Bounds on the spread of a 7a′ hole in HSF

HSF lies in the yz plane, with z pointing from S to F and H on the +y side. It has S–H = 1.36 Å, S–F = 1.65 Å and ∠HSF = 96°. Ĥ is the Coulomb Hamiltonian of 14 electrons (12 more are frozen) in 9 orbitals: 6a′² 7a′² 8a′² 2a″² 9a′² 10a′² 3a″² of Hartree–Fock (RHF) in cc-pVDZ, and the 2 virtual combinations closest to the STO-3G space. Its rounded integrals define a finite-basis problem, not the continuum one. Energies are in eV, with totals counted from E(RHF) = −497.505 Eh. The Fock levels are 6a′ −43.38 (90% on F), 7a′ −26.59 (69% on S), 8a′ −18.90 (68% on F), 2a″ −18.36 (91% on F), 9a′ −17.75 (74% on F), 10a′ −14.10 (59% on S), 3a″ −10.71 (91% on S), 11a′ 6.63 (72% on S) and 12a′ 10.21. Percentages are uncertified weights of orbitals on atoms and, below, of vectors in excitations i → a of the RHF determinant (only the largest are listed).

ψ is the lowest of 302 ¹A′ states (in Cs). An electron is suddenly removed from 7a′. Bound the probability F(t) that the ion is left less than t above ψ, from k Lanczos steps on the normalized hole state. Their diagonal and off-diagonal elements a_k and b_k are fixed by its first 2k energy moments (ψ comes from an untimed, verified diagonalization). Bounds are rounded outwards. Widths are taken from the printed bounds; other table entries, intermediate steps and diagnostics use unrounded values.

The 7a′ spin orbital has occupation 0.9964, and its hole spreads over 980 ²A′ states with mean a₁ = 26.654, against Koopmans' 26.59. The variance, b₁² = 4.838², is 14% 9a′² → 11a′, 12% 6a′ 9a′ → 11a′ and 8.3% 8a′ 9a′ → 11a′. By Cantelli, F(19) ≤ 4.838²/(4.838² + 7.654²) ≈ 0.286 and F(43) ≥ 16.346²/(4.838² + 16.346²) ≈ 0.919.

With a₂ = 44.628 and b₂ = 18.009, the orthonormal polynomials at t = 31 are p₁ = 4.346/4.838 = 0.8983 and p₂ = (−13.628×0.8983 − 4.838)/18.009 = −0.9484. So a line at 31 can hold at most 1/(1 + 0.8983² + 0.9484²) ≈ 0.370. It does so when the Lanczos matrix is extended to 3×3 with the diagonal element 31 − 18.009×0.8983/(−0.9484) ≈ 48.1, which gives the rounded weights 0.6231 at 23.6, 0.3695 at 31 and 0.0074 at 64.7. By the Chebyshev–Markov–Stieltjes inequalities, its weight below t, without and with that line, encloses the true one: F(31) is in [0.622, 0.993]. No gap is needed.

The chain goes on with (a, b) = (61.3, 22.3), (75.4, 29.2), …, and 32 steps take 60 ms. The table bounds F(t), and its last row the most that any cell of a fine partition of the energy axis can hold:
t | k = 1 | k = 2 | k = 4 | k = 8 | k = 16 | k = 32
19 | [0, 0.286] | [0, 0.135] | [0, 0.042] | [0, 0.021] | [0, 0.011] | [0.001, 0.005]
23 | [0, 0.637] | [0, 0.506] | [0, 0.424] | [0, 0.393] | [0.002, 0.313] | [0.016, 0.200]
25 | [0, 0.896] | [0, 0.887] | [0.015, 0.843] | [0.063, 0.794] | [0.127, 0.752] | [0.269, 0.678]
27 | [0.005, 1] | [0.090, 0.984] | [0.297, 0.926] | [0.369, 0.891] | [0.498, 0.830] | [0.574, 0.790]
29 | [0.190, 1] | [0.404, 0.990] | [0.524, 0.966] | [0.575, 0.942] | [0.651, 0.892] | [0.719, 0.849]
31 | [0.446, 1] | [0.622, 0.993] | [0.657, 0.987] | [0.698, 0.976] | [0.731, 0.958] | [0.792, 0.896]
35 | [0.748, 1] | [0.811, 0.997] | [0.833, 0.995] | [0.867, 0.992] | [0.906, 0.987] | [0.944, 0.983]
43 | [0.919, 1] | [0.921, 1] | [0.959, 0.998] | [0.972, 0.995] | [0.979, 0.993] | [0.982, 0.991]
any one line | ≤ 1 | ≤ 0.97 | ≤ 0.84 | ≤ 0.74 | ≤ 0.65 | ≤ 0.55

Diagonalization (uncertified) finds the main lines 0.23 at 23.77 (31% 9a′ 10a′ → 11a′), 0.28 at 24.72 (27% 7a′ hole), 0.096 at 26.98 (35% 10a′² → 12a′) and 0.063 at 31.63 (28% 8a′ 10a′ → 12a′). The widest interval left, at t = 25, is 0.28 eV from the line at 24.72. No line has half the weight, but 32 steps do not prove it.

For each hole, the same bounds on F at a window's two ends bound the weight in it:
hole | occupation | a₁ | b₁ | k | heaviest Ritz line | window | weight in it
6a′ | 0.999 | 43.91 | 7.85 | 32 | 0.698 at 41.24 | 39 to 43 | [0.472, 0.822]
7a′ | 0.996 | 26.65 | 4.84 | 32 | 0.539 at 24.33 | 22 to 26 | [0.399, 0.726]
8a′ | 0.993 | 19.39 | 6.71 | 32 | 0.677 at 17.39 | 15 to 19 | [0.840, 0.846]
2a″ | 1.000 | 18.84 | 7.52 | 32 | 0.824 at 15.82 | 14 to 18 | [0.824, 0.829]
9a′ | 0.989 | 18.36 | 6.86 | 32 | 0.694 at 16.05 | 14 to 18 | [0.879, 0.891]
10a′ | 0.989 | 14.36 | 4.94 | 32 | 0.926 at 13.32 | 11 to 15 | [0.925, 0.927]
3a″ | 0.999 | 10.63 | 4.04 | 32 | 0.967 at 9.93 | 8 to 12 | [0.966, 0.967]